Temple and Lehmann bounds for a donor with a Gaussian central cell in the s wave

In the continuum in three dimensions, H = −½∇² + V(r) in atomic units, with V(r) = −1/r − 0.5e^(−4r²). Bound the lowest level E with ℓ = 0, using N-term polynomials in r times r e^(−r) or in r² times r e^(−0.35r²) as reduced radial functions. Errors are relative to the binding energy.

Bounds are rounded outwards (lower ones down, upper ones up), and Temple's parameter ρ is rounded down. Errors and the gap come from the printed numbers.

Temple's bound, E ≥ ⟨H⟩ − σ²/(ρ − ⟨H⟩) with σ² = ⟨H²⟩ − ⟨H⟩², follows from (H − E)(H − ρ) ≥ 0. It needs a ρ above ⟨H⟩ and no higher than the rest of this sector's spectrum. Interval arithmetic shows V ≥ −1.11/r. That Coulomb potential, a constant plus ½[−b/r] with b = 2.22, adds ½[−b²/(2n + 2)²] to that constant for n nodes. It therefore has its second level at ½[−(2.22/4)²] ≈ −0.1540, so take ρ = −0.16. For reference, node counting gives −0.5436100 < E < −0.5436099. The tables give the N-term Ritz upper bound, that state's variance and Temple bound, and Lehmann's lower bound. Brackets give errors from the middle of the node count's interval.

For u = r e^(−r), Hu/u = −0.5 − 0.5e^(−4r²). ⟨e^(−4r²)⟩ ≈ 0.0796155, so ⟨H⟩ ≈ −0.539808. The square is 0.25 + 0.5e^(−4r²) + 0.25e^(−8r²), so ⟨H²⟩ ≈ 0.250000000 + 0.039807755 + 0.009303993 ≈ 0.2991117 and σ² ≈ 0.007719. Temple subtracts 0.007719/0.3798 ≈ 0.02032.
With u normalized and ru added, the matrices of 1, H and H² are S ≈ [[1, 1.5], [1.5, 3]], H ≈ [[−0.539808, −0.768445], [−0.768445, −1.01032]] and G ≈ [[0.299112, 0.470454], [0.470454, 1.30438]]. From the unrounded entries, Ritz's equation is λ² + 0.4325378λ − 0.06017566 ≈ 0. Lehmann's bound, the best Temple bound in the span, is the root below ρ of det(G − ρH − λ(H − ρS)), here λ² − 2.306985λ − 1.571886 ≈ 0.
N | Ritz | its σ² | its Temple bound | Lehmann
1 | −0.5398 (0.70%) | 0.00772 | −0.561 (3.2%) | −0.561 (3.2%)
2 | −0.54329 (0.059%) | 0.00270 | −0.5504 (1.2%) | −0.5502 (1.2%)
3 | −0.543525 (0.016%) | 0.00400 | −0.554 (1.9%) | −0.5501 (1.2%)
4 | −0.543543 (0.012%) | 0.00497 | −0.557 (2.5%) | −0.5485 (0.90%)
6 | −0.543554 (0.010%) | 0.00362 | −0.5530 (1.7%) | −0.5457 (0.38%)
8 | −0.543584 (0.0048%) | 0.00120 | −0.5468 (0.59%) | −0.54412 (0.094%)
At N = 8 (1.5 s), the Ritz state's innermost 1% of probability carries 79% of σ², and its outermost 1% carries under 1%. The node count's ρ = −0.13 would take Lehmann's bound to −0.54393 (0.059%).

For u = r e^(−0.35r²), Hu/u = −1/r + 1.05 − 0.245r² − 0.5e^(−4r²). ⟨1/r⟩ = √70/(5√π) ≈ 0.9440697, ⟨r²⟩ = 15/7 ≈ 2.142857 and ⟨e^(−4r²)⟩ = 7√329/2209 ≈ 0.05747782, so ⟨H⟩ ≈ −0.447809. The square is 1/r² − 2.1/r + 1.1025 + 0.49r − 0.5145r² + 0.060025r⁴ + e^(−4r²)/r − 1.05e^(−4r²) + 0.245r²e^(−4r²) + 0.25e^(−8r²), so ⟨H²⟩ ≈ 1.4000 − 1.9825 + 1.1025 + 0.6608 − 1.1025 + 0.4594 + 0.1406 − 0.0604 + 0.0045 + 0.0057 ≈ 0.6281 and σ² ≈ 0.4276. Temple subtracts 0.4276/0.2878 ≈ 1.486.
Adding r²u gives S ≈ [[1, 2.14286], [2.14286, 7.65306]], H ≈ [[−0.447809, −0.982843], [−0.982843, −0.911796]] and G ≈ [[0.628132, 0.75928], [0.75928, 3.00706]]. From the unrounded entries, Ritz's equation is λ² + 0.0413947λ − 0.182172 ≈ 0. Lehmann's is λ² + 0.242433λ − 2.46159 ≈ 0.
N | Ritz | its σ² | its Temple bound | Lehmann
1 | −0.447 (18%) | 0.428 | −1.94 (257%) | −1.94 (257%)
2 | −0.448 (18%) | 0.417 | −1.90 (250%) | −1.70 (213%)
3 | −0.503 (7.5%) | 0.385 | −1.63 (200%) | −1.240 (128%)
4 | −0.504 (7.3%) | 0.399 | −1.67 (207%) | −1.194 (120%)
6 | −0.520 (4.3%) | 0.388 | −1.60 (194%) | −1.026 (89%)
8 | −0.528 (2.9%) | 0.374 | −1.55 (185%) | −0.936 (72%)
At N = 8 (70 ms), the Ritz state's innermost 1% of probability carries 79% of σ², and its outermost 1% carries 1%.

With ρ = −0.16, the tables give at best −0.54412 ≤ E ≤ −0.543584, a gap of 0.099%.